Lowest energy at 3/2 flux quanta per cell in a hexagonal lattice with plane group p3m1

A spinless charge in the infinite plane has H = (−i∇ − A)² + V, with

V = −0.05 C₁ − 0.05 C₂ + 0.05 C₃
C₁ = sin x − sin y − sin(x − y)
C₂ = cos(2x − y) + cos(x − 2y) + cos(x + y)
C₃ = cos 2x + cos 2y + cos(2x − 2y)

The coordinates are the phases bᵢ·r of the cell's reciprocal basis, so ∇² = ∂x² + ∂x∂y + ∂y², with energies in units of ħ²b₁²/2m. Reciprocal vectors G = (h, j) have integer entries, and |G|² = h² + hj + j². Lengths are in units of 1/b₁. The field B = curl A is uniform, and B times the cell's area is 2π × 3/2. Bound the bottom E₀ of the spectrum.

Bounds are rounded outwards (lower ones down, upper ones up) unless marked ≈, and the factors exp(−X/2) and √(1 − exp(−X)) below are rounded up. Percentages come from the printed numbers.

The cell's area is 4π²/√0.75, so B ≈ 0.20674834, and without V the Landau levels are (2n + 1)B. Term by term V ≥ −(0.05×3 + 0.05×3 + 0.05×3) = −0.45, and subdividing the cell proves V ≥ v = −0.355. Hence E₀ ≥ B + v ≥ −0.1483. By the diamagnetic inequality, E₀ is also at least its value with no field, which plane waves put above −0.0065. To mix the two, let K = (−i∇ − A)² ≥ B and write H = 0.8K + (0.2K + V). The bracket is at least the bottom of −0.2∇² + V, which plane waves put above −0.0467. So E₀ ≥ 0.8B − 0.0467 ≥ 0.1186, better than either.

Let P project on the lowest Landau level. It turns a wave exp(iG·r) into exp(−X/2) times a unitary, with X = |G|²/2B. These are the waves of V and V²:

wave | G² | sum of coefficients' sizes ≤ | X | exp(−X/2) ≤
C₁ | 1 | 3 | 2.42 | 0.299
C₂ | 3 | 3 | 7.26 | 0.027
C₃ | 4 | 3 | 9.67 | 0.008
C₄ = cos x + cos y + cos(x − y) | 1 | 3 | 2.42 | 0.299
C₅ = sin 2x − sin 2y − sin(2x − 2y) | 4 | 3 | 9.67 | 0.008
C₆ = cos(3x − 2y) + cos(3x − y) + cos(2x − 3y) + cos(2x + y) + cos(x − 3y) + cos(x + 2y) | 7 | 6 | 16.9 | 0.001
C₇ = sin(3x − 2y) − sin(3x − y) + sin(2x − 3y) − sin(2x + y) − sin(x − 3y) + sin(x + 2y) | 7 | 6 | 16.9 | 0.001
C₈ = cos 3x + cos 3y + cos(3x − 3y) | 9 | 3 | 21.8 | 0.001
C₉ = sin 3x − sin 3y − sin(3x − 3y) | 9 | 3 | 21.8 | 0.001
C₁₀ = cos(4x − 2y) + cos(2x − 4y) + cos(2x + 2y) | 12 | 3 | 29.0 | 0.001
C₁₁ = cos(4x − 3y) + cos(4x − y) + cos(3x − 4y) + cos(3x + y) + cos(x − 4y) + cos(x + 3y) | 13 | 6 | 31.4 | 0.001
C₁₂ = cos 4x + cos 4y + cos(4x − 4y) | 16 | 3 | 38.7 | 0.001

So ‖PVP‖ ≤ 0.15×0.299 + 0.15×0.027 + 0.15×0.008 = 0.0501. Each wave leaks out of the level with amplitude √(1 − exp(−X)), so the squared coupling to higher levels is at most (0.15×0.955 + 0.15×1 + 0.15×1)² ≤ 0.1965. It's also at most ‖PV²P‖, and
V² = 0.01125 + 0.0075 C₁ + 0.005 C₂ + 0.00125 C₃ − 0.0075 C₄ − 0.005 C₅ − 0.0025 C₆ − 0.005 C₇ + 0.0025 C₈ − 0.0025 C₉ + 0.00375 C₁₀ − 0.0025 C₁₁ + 0.00125 C₁₂
makes that at most 0.01125 + 0.0225×0.299 + 0.015×0.027 + 0.00375×0.008 + 0.0225×0.299 + 0.015×0.008 + 0.015×0.001 + 0.03×0.001 + 0.0075×0.001 + 0.0075×0.001 + 0.01125×0.001 + 0.015×0.001 + 0.00375×0.001 ≤ 0.0254. The two blocks of H are at least B − 0.0501 ≥ 0.15664 and 3B + v ≥ 0.26524. The 2×2 matrix with that diagonal and squared coupling 0.0254 gives E₀ ≥ 0.0425, which is no improvement. From above, the level's Gaussian state damps each wave by exp(−X). Centred at (2/3, 4/3)π, where C₁ ≈ 2.60, C₂ ≈ 3.00 and C₃ ≈ −1.50, it gives E₀ ≤ 0.1951.

The unitaries for (1, 0) and (0, 1) commute up to exp(±2πi × 2/3), so they reduce to 3×3 clock and shift matrices, times phases exp(iθ₁) and exp(iθ₂). Now let P keep N levels. At each θ, Ritz's method gives an upper bound. Any E < (2N + 1)B + v is a lower one if no eigenvalue falls below it on subtracting [PV²P − (PVP)²]/[(2N + 1)B + v − E] (Schur). The best state's energy is stationary in θ, so a grid of half-spacing δ misses it by at most ½Σ|V(G)|(|h| + |j|)²δ² ≈ 1.30δ², an allowance that the lower bounds include.

N | (2N + 1)B + v | E₀ ≥ | E₀ ≤ | width/(B − E₀) | allowance for θ | time
1 | 0.27 | 0.0973 | 0.1818 | 258% | 0.00049 | 1.1 s
2 | 0.68 | 0.1556 | 0.1817 | 80% | 0.00049 | 1.5 s
4 | 1.51 | 0.1698 | 0.1788 | 27% | 5.4×10⁻⁵ | 3.0 s
8 | 3.16 | 0.1734 | 0.1749 | 4.6% | 6.0×10⁻⁶ | 4.9 s
20 | 8.12 | 0.1739546 | 0.1739634 | 0.027% | 6.0×10⁻⁶ | 15 s

So 0.1739546 ≤ E₀ ≤ 0.1739634, and the lattice lowers the energy by between 0.0327849 and 0.0327938. The lowest level's upper bound alone finds 76% of the proved 0.0327849. At other fields:

flux quanta | B | E₀ | B − E₀
0 | 0 | [−0.0065, −0.0064] | [0.0064, 0.0065]
1 | 0.13783 | [0.1103, 0.1104] | [0.0274, 0.0276]
3/2 | 0.20674834 | [0.1739546, 0.1739634] | [0.0327849, 0.0327938]
4 | 0.55133 | [0.4696, 0.4697] | [0.0816, 0.0818]